Weighted cluster bounds for the Kondo–Heisenberg model on the three-leg ladder at n = 1

Spin-½ electrons move on an infinite one-dimensional lattice with sites A, B and C in each cell. Each site i also has a localized spin ½, labelled i′. Each cell's bonds, with the far end's cell offset in brackets, are of three types:
  α (legs): A–A(1), C–C(1), with t = 1, J′ = 2
  β (legs): B–B(1), with t = 1, J′ = 2
  γ (rungs): A–B, B–C, with t = 0.5, J′ = 0.5
Coordination numbers are 3 for A and C, and 4 for B.

  H = Σ_bonds [−t T_ij + J′ S_i′·S_j′] + Σ_sites J_K S_i·S_i′,

with T_ij = Σ_σ (c†_iσ c_jσ + h.c.) and S_i the spin at i. Here J_K = 0.5. There is n = 1 electron per site, and e is the ground-state energy per site. How well do clusters of 2 to 5 sites bound e from below?

Bounds are rounded outwards (lower ones down, upper ones up), and levels are rounded down unless marked “about”. Gaps and percentages come from the printed numbers.

Single bonds. Sharing each site's terms equally among its bonds writes H as a sum of two-site operators h.
  α, 2 per cell (1 = A, 2 = A): h = −T_12 + 2 S_1′·S_2′ + (1/6)(S_1·S_1′ + S_2·S_2′). With N = 0 to 4 electrons the lowest levels are −1.5, −13/24 − (1/12)√553 ≥ −2.5014, −3.5028, −13/24 − (1/12)√553 ≥ −2.5014 and −1.5.
  β, 1 per cell (1 = B, 2 = B): h = −T_12 + 2 S_1′·S_2′ + 0.125(S_1·S_1′ + S_2·S_2′). The levels are −1.5, −17/32 − 0.0625√993 ≥ −2.5008, −3.5016, −17/32 − 0.0625√993 ≥ −2.5008 and −1.5.
  γ, 2 per cell (1 = A, 2 = B): h = −0.5 T_12 + 0.5 S_1′·S_2′ + (1/6) S_1·S_1′ + 0.125 S_2·S_2′. The levels are −0.375, −0.8781, −1.3809, −0.8781 and −0.375.
The minima add, so e ≥ [2 × (−3.5028) − 3.5016 + 2 × (−1.3809)]/3 = −4.4230.

Upper bounds come from trial states. Uncorrelated sites, filled at random so as to minimize just the on-site terms, have energy −0.375. A Fermi sea among frozen local spins (hardly any net spin) gives e ≤ −1.9220. Matrix-product states of bond dimension 16, 40 and 100 give e ≤ −1.6188, −1.8548 and −2.0265. A gap is the distance from a lower bound to −2.0265, relative to the energy −0.375 + 2.0265 = 1.6515 gained over the uncorrelated sites.

Anderson's clusters. Averaging a ground state over the lattice's symmetries keeps its energy and gives equivalent terms equal means. The equivalent sites are A ~ C. So if a cluster operator h has the same total coefficient, for each type of term, as one cell of H, then 3e = ⟨h⟩, which is at least the lowest level λ of h over all sectors of particle number and Sᶻ. Particle–hole symmetry makes a chemical potential unnecessary. A cluster's means refer to the lowest state of h, or to a mixture if there are several. Several clusters (I, II, …) may share h, and then their λ add. In equal sharing, each of them counts once for every symmetric copy that it has per cell. The table gives the lower bound on e when each total is shared equally, and when the shares are optimized. Sites are named by position, so B1 is site B of cell 1.
row | sites | shape | bonds | largest sector | equal weights | optimized | gap | seconds
(a) | A0 B0 A1; B0 B1 B2 | path; path | 1α 1γ; 2β | 56 | −3.3898 | −3.3202 | 78% | 0.1
(b) | A0 B0 A1; A0 B0 B1 | path; path | 1α 1γ; 1β 1γ | 56 | −3.7439 | −3.6254 | 97% | 0.2
(c) | A0 B0 A1 B1 | 4-ring | 1α 1β 2γ | 346 | −3.5177 | −3.5177 | 90% | 0.1
(d) | A0 B0 A1 B1 A2 | 4-ring, one dangling site | 2α 1β 2γ | 2252 | −2.8985 | −2.8414 | 49% | 4
With equal weights (c) loses to some smaller cluster.

Number the sites as listed, from 1. Row (a) has bonds α 13, γ 12 in I and β 12 23 in II. In its certificate, h is the sum over rows of the coefficient times the average of the operators.
operators | equal share | mean at equal shares (uncertified) | optimized coefficient, rounded
S_i·S_i′ on A and C, total 1:
  I: S_1·S_1′ | 1/2 | −0.02 | 0.8
  I: S_3·S_3′ | 1/2 | −0.05 | 0.2
S_i·S_i′ on B, total 0.5:
  I: S_2·S_2′ | 4/7 | −0.61 | −0.01
  II: S_1·S_1′, S_3·S_3′ | 2/7 | −0.26 | 0
  II: S_2·S_2′ | 1/7 | −0.01 | 0.51
The terms that leave no choice add −2 T_13 − T_12 + 4 S_1′·S_3′ + S_1′·S_2′ on I; −(T_12 + T_23)/2 + 2(S_1′·S_2′ + S_2′·S_3′)/2 on II.
With 0, 1, 2, … electrons the lowest levels are about −3.05, −5.31, −7.536, −7.536, −7.536, −5.31, −3.05 on I; −1.00, −1.75, −2.425, −2.425, −2.425, −1.75, −1.00 on II. The proved minima give e ≥ [−7.5365 − 2.4246]/3 ≥ −3.3204. A separate certificate, not shown, has less rounded coefficients, and its own minima over all particle numbers give −3.3202. Equal weights let ⟨S_2·S_2′⟩ in II exceed ⟨S_2·S_2′⟩ in I by 0.60, and the optimum brings both to about −0.04.

Reweighting (a) gains 0.0696, or 5.1% of its gap at equal weights.

The gap 1.2937 of (a) splits among the terms of H by the difference of their uncertified means:
term | coefficient per site | mean in the bound | in the best trial state | part of the gap
T_ij on α bonds | −2/3 | 1.7865 | 1.0145 | 0.5147
T_ij on β bonds | −1/3 | 1.4076 | 1.0194 | 0.1294
T_ij on γ bonds | −1/3 | 0.8929 | 0.3687 | 0.1747
S_i·S_i′ on A and C | 1/3 | −0.0232 | −0.0642 | −0.0137
S_i·S_i′ on B | 1/6 | −0.0423 | −0.0700 | −0.0046
S_i′·S_j′ on α bonds | 4/3 | −0.7339 | −0.3963 | 0.4501
S_i′·S_j′ on β bonds | 2/3 | −0.4977 | −0.3869 | 0.0739
S_i′·S_j′ on γ bonds | 1/3 | −0.1117 | −0.2045 | −0.0309
These approximate parts add up to 1.2936.

Result: −2.8414 ≤ e ≤ −2.0265, a gap of 49%. The lower bound comes from row (d), by a separate certificate that is not shown. The best mean-field energy found, −1.9220, is too high by 0.1045 to 0.9194.